Anticommuting sets for the transverse-field Ising model on a star with four arms

Each site has a spin ½ with Pauli matrices X, Y, Z, and a string is a product of these. Enclose the lowest eigenvalue E₀ of
  (a) H = −4Z₁Z₂ − 2Z₁Z₃ − 2Z₁Z₄ − 4Z₁Z₅ − 2X₁ − X₂ − 2X₃ − 2X₄ − X₅
  (b) H = Z₁Z₂ + Z₁Z₃ + Z₁Z₄ + Z₁Z₅ − X₁ − X₂ − X₃ − X₄ − X₅

Bounds are rounded outwards (lower ones down, upper ones up). Percentages come from the rounded numbers as printed.

(a) Giving each term its own lowest eigenvalue, E₀ ≥ −20. These terms anticommute:
  Z₁Z₂ with X₁, X₂
  Z₁Z₃ with X₁, X₃
  Z₁Z₄ with X₁, X₄
  Z₁Z₅ with X₁, X₅
A sum Σ aP of mutually anticommuting strings squares to Σ a², so it is at least −√(Σ a²). Splitting the terms into such groups,
  −2X₁ − 4Z₁Z₂ ≥ −√(4 + 16) = −2√5
  −2X₃ − 2Z₁Z₃ ≥ −√(4 + 4) = −2√2
  −2X₄ − 2Z₁Z₄ ≥ −√(4 + 4) = −2√2
  −X₅ − 4Z₁Z₅ ≥ −√(1 + 16) = −√17
  −X₂ ≥ −1
and E₀ ≥ −1 − 4√2 − 2√5 − √17 ≥ −15.2521.

Putting a = ⟨P⟩ gives Σ⟨P⟩² ≤ 1 on any such set. These inequalities can be added with weights, even where the sets overlap. The weighted sets
  3 × {Z₁Z₂, X₁}
  3 × {Z₁Z₂, X₂}
  4 × {Z₁Z₃, X₃}
  4 × {Z₁Z₄, X₄}
  3 × {Z₁Z₅, X₁}
  3 × {Z₁Z₅, X₅}
add up to 6⟨Z₁Z₂⟩² + 4⟨Z₁Z₃⟩² + 4⟨Z₁Z₄⟩² + 6⟨Z₁Z₅⟩² + 6⟨X₁⟩² + 3⟨X₂⟩² + 4⟨X₃⟩² + 4⟨X₄⟩² + 3⟨X₅⟩² ≤ 20. By Cauchy–Schwarz, with each squared coupling divided by its coefficient in that sum,
  ⟨H⟩² ≤ 20·(16/6 + 4/4 + 4/4 + 16/6 + 4/6 + 1/3 + 4/4 + 4/4 + 1/3) = 640/3,
so E₀ ≥ −8√30/3 ≥ −14.6060.

For an upper bound, take these blocks side by side (unnormalized, with Z = 1 on ↑):
  7|↑↑↑⟩ + |↑↑↓⟩ + |↑↓↑⟩ + |↓↑↑⟩ on sites 1, 2 and 5, with ⟨X₁⟩ = ⟨X₂⟩ = ⟨X₅⟩ = 7/26, ⟨Z₁⟩ = 25/26, ⟨Z₁Z₂⟩ = ⟨Z₁Z₅⟩ = 12/13
  2|↑⟩ + |↓⟩ on site 3, with ⟨X₃⟩ = 4/5, ⟨Z₃⟩ = 3/5
  2|↑⟩ + |↓⟩ on site 4, with ⟨X₄⟩ = 4/5, ⟨Z₄⟩ = 3/5
A term's mean is the product of its parts' means in the blocks. This gives ⟨H⟩ = −4·(12/13) − 2·(25/26)·(3/5) − 2·(25/26)·(3/5) − 4·(12/13) − 2·(7/26) − 7/26 − 2·(4/5) − 2·(4/5) − 7/26 = −908/65 ≤ −13.9692.

Hence −14.6060 ≤ E₀ ≤ −13.9692, a gap of 4.6% of the trial energy's depth below the spectrum's mean (at 0). Numerically (uncertified) E₀ ≈ −14.1629, so the lower bound has 70% of the slack. In the numerical ground state the sets have Σ⟨P⟩² ≈ 0.93, 0.97, 0.99, 0.99, 0.93, 0.97. Equality in the bound would need, among other things, ⟨X₁⟩ ≈ 0.46, ⟨X₂⟩ ≈ 0.46 and ⟨X₅⟩ ≈ 0.46, where that state has 0.23, 0.31 and 0.31.

(b) Term by term, E₀ ≥ −9. Grouping the terms,
  −X₂ + Z₁Z₂ ≥ −√(1 + 1) = −√2
  −X₃ + Z₁Z₃ ≥ −√(1 + 1) = −√2
  −X₄ + Z₁Z₄ ≥ −√(1 + 1) = −√2
  −X₅ + Z₁Z₅ ≥ −√(1 + 1) = −√2
  −X₁ ≥ −1
and E₀ ≥ −1 − 4√2 ≥ −6.6569.

The weighted sets
  1 × {Z₁Z₂, X₁}
  4 × {Z₁Z₂, X₂}
  1 × {Z₁Z₃, X₁}
  4 × {Z₁Z₃, X₃}
  1 × {Z₁Z₄, X₁}
  4 × {Z₁Z₄, X₄}
  1 × {Z₁Z₅, X₁}
  4 × {Z₁Z₅, X₅}
add up to 5⟨Z₁Z₂⟩² + 5⟨Z₁Z₃⟩² + 5⟨Z₁Z₄⟩² + 5⟨Z₁Z₅⟩² + 4⟨X₁⟩² + 4⟨X₂⟩² + 4⟨X₃⟩² + 4⟨X₄⟩² + 4⟨X₅⟩² ≤ 20. By Cauchy–Schwarz,
  ⟨H⟩² ≤ 20·(1/5 + 1/5 + 1/5 + 1/5 + 1/4 + 1/4 + 1/4 + 1/4 + 1/4) = 41,
so E₀ ≥ −√41 ≥ −6.4032.

For an upper bound, start from the state with X₁ = X₂ = X₃ = X₄ = X₅ = 1. With c = cos θ and s = sin θ, U = exp(iθG/2) has U†PU = cP + i·sPG if P anticommutes with G. Apply U in turn for
  G = Z₁Y₄, c₁ = 15/17, s₁ = −8/17
  G = Z₁Y₅, c₂ = 15/17, s₂ = −8/17
  G = Z₁Y₃, c₃ = 15/17, s₃ = −8/17
  G = Z₁Y₂, c₄ = 15/17, s₄ = −8/17
Only products of the fixed strings have nonzero means in the starting state, so ⟨Z₁Z₂⟩ = s₄ = −8/17, ⟨Z₁Z₃⟩ = s₃ = −8/17, ⟨Z₁Z₄⟩ = s₁ = −8/17, ⟨Z₁Z₅⟩ = s₂ = −8/17, ⟨X₁⟩ = c₁c₂c₃c₄ = 50625/83521, ⟨X₂⟩ = c₄ = 15/17, ⟨X₃⟩ = c₃ = 15/17, ⟨X₄⟩ = c₁ = 15/17, ⟨X₅⟩ = c₂ = 15/17. This gives ⟨H⟩ = −8/17 − 8/17 − 8/17 − 8/17 − 50625/83521 − 15/17 − 15/17 − 15/17 − 15/17 ≤ −6.0178.

Hence −6.4032 ≤ E₀ ≤ −6.0178, a gap of 6.4% of the trial energy's depth below the spectrum's mean (at 0). Numerically E₀ ≈ −6.0783, so the lower bound has 84% of the slack. In the ground state the sets have Σ⟨P⟩² ≈ 0.63, 0.98, 0.63, 0.98, 0.63, 0.98, 0.63, 0.98. Equality in the bound would need, among other things, ⟨X₁⟩ ≈ 0.78, ⟨Z₁Z₂⟩ ≈ −0.62 and ⟨Z₁Z₃⟩ ≈ −0.62, where that state has 0.57, −0.56 and −0.56.